An off-centre donor in a parabolic dot and a magnetic field

The confinement has ω_x = 0.1, ω_y = 0.1 and ω_z = 0.1, and B = 1 lies along z. In effective atomic units and without spin, H = ½(p + A)² + 0.005x² + 0.005y² + 0.005(z − 3)² − 1/r, with A = (−½y, ½x, 0). Enclose E, the lowest level with L_z = m = 0, in the 3D continuum.

Bounds, including intermediate ones, are rounded outwards (lower ones down, upper ones up). Gaps and percentages come from the printed numbers.

In this sector H = H₀ − 1/r with H₀ = ½p² + 0.13ρ² + 0.005z² − 0.03z + 0.045, where ρ² = x² + y². Its transverse frequency is 0.5099. Its spectrum in the sector starts at E₀ = 0.5099 + 0.5·0.1 ≈ 0.5599.

Dropping the harmonic terms leaves the Coulomb level n = 1, so E ≥ −1/2. By the diamagnetic inequality, 0.455(p + A)² − 1/r ≥ −0.5/0.91. The rest of H is at least 0.0690, so E ≥ −0.4805. Giving 0.42p² to the attraction puts its level n = 1 at −0.5/0.84. Then H₀ − 0.42p² starts at 0.5599·√0.16 ≥ 0.2239. Together, E ≥ −0.3714. From above, the trial function e^(−λr) with nℓ = 1s has ⟨H⟩ = 0.5λ² − λ + 0.045 + 0.265/λ², and λ = 1.3 gives E ≤ −0.2531.

To prove E ≥ ε, show that H − ε has no negative eigenvalue. For a share t of the kinetic energy, write H − ε = [t(p² + λ²)/2 − 1/r] + W. The bracket is diagonal in the Sturmians, which are Coulomb functions with the common exponent λ and ⟨1/r⟩ = 1. Its entries are tλn − 1, with n = radial nodes + ℓ + 1, so only the first few are negative. If W ≥ 0, then W ≥ WP(PWP)⁻¹PW for any projector P (Aronszajn), and with P on a few Sturmians that leaves a finite matrix. For one function φ, with w = ⟨s, Wφ⟩ on each Sturmian s, the determinant changes sign, so that one negative eigenvalue is lifted, if ⟨φ, Wφ⟩ + Σw²/(tλn − 1) < 0. Sturmians left out of a table have w = 0.

Take t = 0.7, λ = 1.3 and ε = −0.293. Then H₀ − 0.35p² starts at 0.559902·√0.3 ≥ 0.30667. That is at least ε + tλ²/2 = 0.2985, so W ≥ 0. For the single Sturmian φ with nℓ = 1s,
  Wφ = [0.39/r − 0.507 + 0.13ρ² + 0.005z² − 0.03z]φ.
The table has each operator's element between s and φ at λ = 1. By scaling, w is their sum with the weights −0.507/1.3 = −0.39, 0.13/1.3³ ≈ 0.059172, 0.005/1.3³ ≈ 0.0022758 and −0.03/1.3² ≈ −0.017751, plus 0.39 for s = φ.
s (nℓ) | overlap | ρ² | z² | z | w | tλn − 1 | w²/(tλn − 1)
1s | 1 | 2 | 1 | 0 | 0.1206 | −0.09 | −0.1616
2s | −√2/2 | −3√2 | −3√2/2 | 0 | 0.01990 | 0.82 | 4.8e-4
2p | 0 | 0 | 0 | √2 | −0.02510 | 0.82 | 7.7e-4
3s | 0 | 2√3 | √3 | 0 | 0.2089 | 1.73 | 0.02522
3p | 0 | 0 | 0 | −√2/2 | 0.01255 | 1.73 | 9.1e-5
3d | 0 | −√6 | √6 | 0 | −0.1394 | 1.73 | 0.01123
4s | 0 | −1 | −1/2 | 0 | −0.06031 | 2.64 | 0.001378
4d | 0 | 1 | −1 | 0 | 0.05690 | 2.64 | 0.001226
The last column and ⟨φ, Wφ⟩ = 0.1206 add up to −6.1e-4 < 0. That lifts the bracket's only negative entry, so E ≥ −0.293.

A mixture φ = Σ c·s does better, at t = 0.57, λ = 1.5 and ε = −0.282. Then H₀ − 0.285p² starts at 0.55990·√0.43 ≥ 0.36715. That covers ε + tλ²/2 = 0.35925. With ⟨X⟩ for ⟨s, Xφ⟩ at λ = 1.5,
  w = ⟨s, Wφ⟩ = 0.645·n·c − 0.798⟨1⟩ + 0.13⟨ρ²⟩ + 0.005⟨z²⟩ − 0.03⟨z⟩.
s (nℓ) | c | ⟨1⟩ | ⟨ρ²⟩ | ⟨z²⟩ | ⟨z⟩ | w | tλn − 1 | w²/(tλn − 1)
1s | 20 | 14.7475 | 13.8709 | 8.02412 | 0 | 2.9748 | −0.145 | −61.031
2s | −3 | −12.6116 | −29.2138 | −18.4559 | 0 | 2.3040 | 0.71 | 7.4766
2p | 0 | 0 | 0 | 0 | 17.022 | −0.51066 | 0.71 | 0.367
3s | −1 | 0.449490 | 20.1267 | 16.3487 | 0 | 0.40452 | 1.565 | 0.105
3p | 0 | 0 | 0 | 0 | −10.662 | 0.31986 | 1.565 | 0.0654
3d | 1 | 2.0000 | −12.097 | 24.542 | 0 | −1.1109 | 1.565 | 0.78856
4s | 0 | 1.1547 | 2.2984 | −4.2941 | 0 | −0.64413 | 2.42 | 0.171
4p | 0 | 0 | 0 | 0 | 0.12613 | −0.0037839 | 2.42 | 5.92e-6
4d | 0 | −0.81650 | −1.4874 | −13.754 | 0 | 0.38944 | 2.42 | 0.0627
4f | 0 | 0 | 0 | 0 | 2.9212 | −0.087636 | 2.42 | 0.00317
5s | 0 | 0 | −7.9924 | −1.5619 | 0 | −1.0468 | 3.275 | 0.335
5p | 0 | 0 | 0 | 0 | 0.87290 | −0.026187 | 3.275 | 2.09e-4
5d | 0 | 0 | 7.2883 | 0.85849 | 0 | 0.95177 | 3.275 | 0.277
5f | 0 | 0 | 0 | 0 | −1.0328 | 0.030984 | 3.275 | 2.93e-4
5g | 0 | 0 | −5.2048 | 5.2048 | 0 | −0.65060 | 3.275 | 0.129
6s | 0 | 0 | 2.3914 | 0.75127 | 0 | 0.31464 | 4.13 | 0.0240
6d | 0 | 0 | −2.3597 | 0.69678 | 0 | −0.30328 | 4.13 | 0.0223
6g | 0 | 0 | 1.6459 | −1.6459 | 0 | 0.20574 | 4.13 | 0.0102
Here Σ cw = 51.07 and the last column sums to −51.19. Their total is negative, so E ≥ −0.282.

Now P takes all Sturmians with n ≤ N. The upper bound is Rayleigh–Ritz's in the same shells, with its own λ, and both are checked in interval arithmetic.
N | functions | λ | t | lower | upper | gap/binding | seconds, given λ
1 | 1 | 1.4 | 0.637 | −0.2881 | −0.253 | 0.042 | 0.01
2 | 3 | 1.8 | 0.43 | −0.2838 | −0.2682 | 0.019 | 0.01
3 | 6 | 1.5 | 0.57 | −0.2793 | −0.2769 | 0.0029 | 0.01
5 | 15 | 1.5 | 0.57 | −0.27834 | −0.278128 | 2.5e-4 | 0.01
7 | 28 | 2 | 0.36 | −0.278211 | −0.2781897 | 2.5e-5 | 0.02
10 | 55 | 2.5 | 0.244 | −0.27819689 | −0.27819660 | 3.5e-7 | 0.03
With E₀ ≈ 0.559901951, the binding energy obeys 0.83809855 ≤ E₀ − E ≤ 0.83809885, and relative gaps use its lower end. The earlier lower bounds fall short of the best upper one by 26% (free atom), 24% (diamagnetic inequality), 11% (shared kinetic energy), 1.8% (one-function projection) and 0.45% (mixture). For a host like ZnSe (mass 0.16, permittivity 9) the energy unit is 53.8 meV, so this level lies about 45.1 meV below E₀ at 74.3 T.

Perturbation theory from −1/2 adds 0.31 at first order, and −0.2516 (ℓ = 0), −0.002025 (ℓ = 1) and −5/96 (ℓ = 2) at second order. Its total, −0.496, is below the best lower bound by 26% of the binding energy.

Keeping only the lowest angular momenta, at N = 7 and the same λ, with t searched afresh:
max ℓ | its weight in ψ at N = 10 (uncertified) | lower | upper
0 | 0.9919 | −0.2811 | −0.2703
1 | 0.0015 | −0.2809 | −0.2710
2 | 0.0064 | −0.27830 | −0.27789
3 | 6.5e-5 | −0.278295 | −0.27796
4 | 1.3e-4 | −0.278215 | −0.278175

The best Ritz function's moments (uncertified), with the first trial's in brackets, are ⟨1/r⟩ ≈ 1.21 (1.30), ⟨ρ²⟩ ≈ 1.06 (1.18), ⟨z²⟩ ≈ 0.731 (0.592) and ⟨z⟩ ≈ 0.0671 (0).

Other levels, bounded the same way:
sector | level | lower | upper | level − E ≥ | ≤
m = −1 | 1 | 0.10829 | 0.10830 | 0.38648 | 0.38650
m = −2 | 1 | 0.22161 | 0.22163 | 0.49980 | 0.49983
m = −3 | 1 | 0.28389 | 0.28390 | 0.56208 | 0.56210

The sector's lowest level of H + gz is concave in g, and its slope is the mean ⟨z⟩. So the chords between lower bounds at ±g and E ≤ −0.27819660 enclose that mean.
g | lower at g | lower at −g | mean ≥ | ≤
0.009 | −0.27768462 | −0.27889404 | 0.056 | 0.078
0.0009 | −0.27813739 | −0.27825827 | 0.0657 | 0.0686
0.00009 | −0.27819086 | −0.27820298 | 0.0637 | 0.0709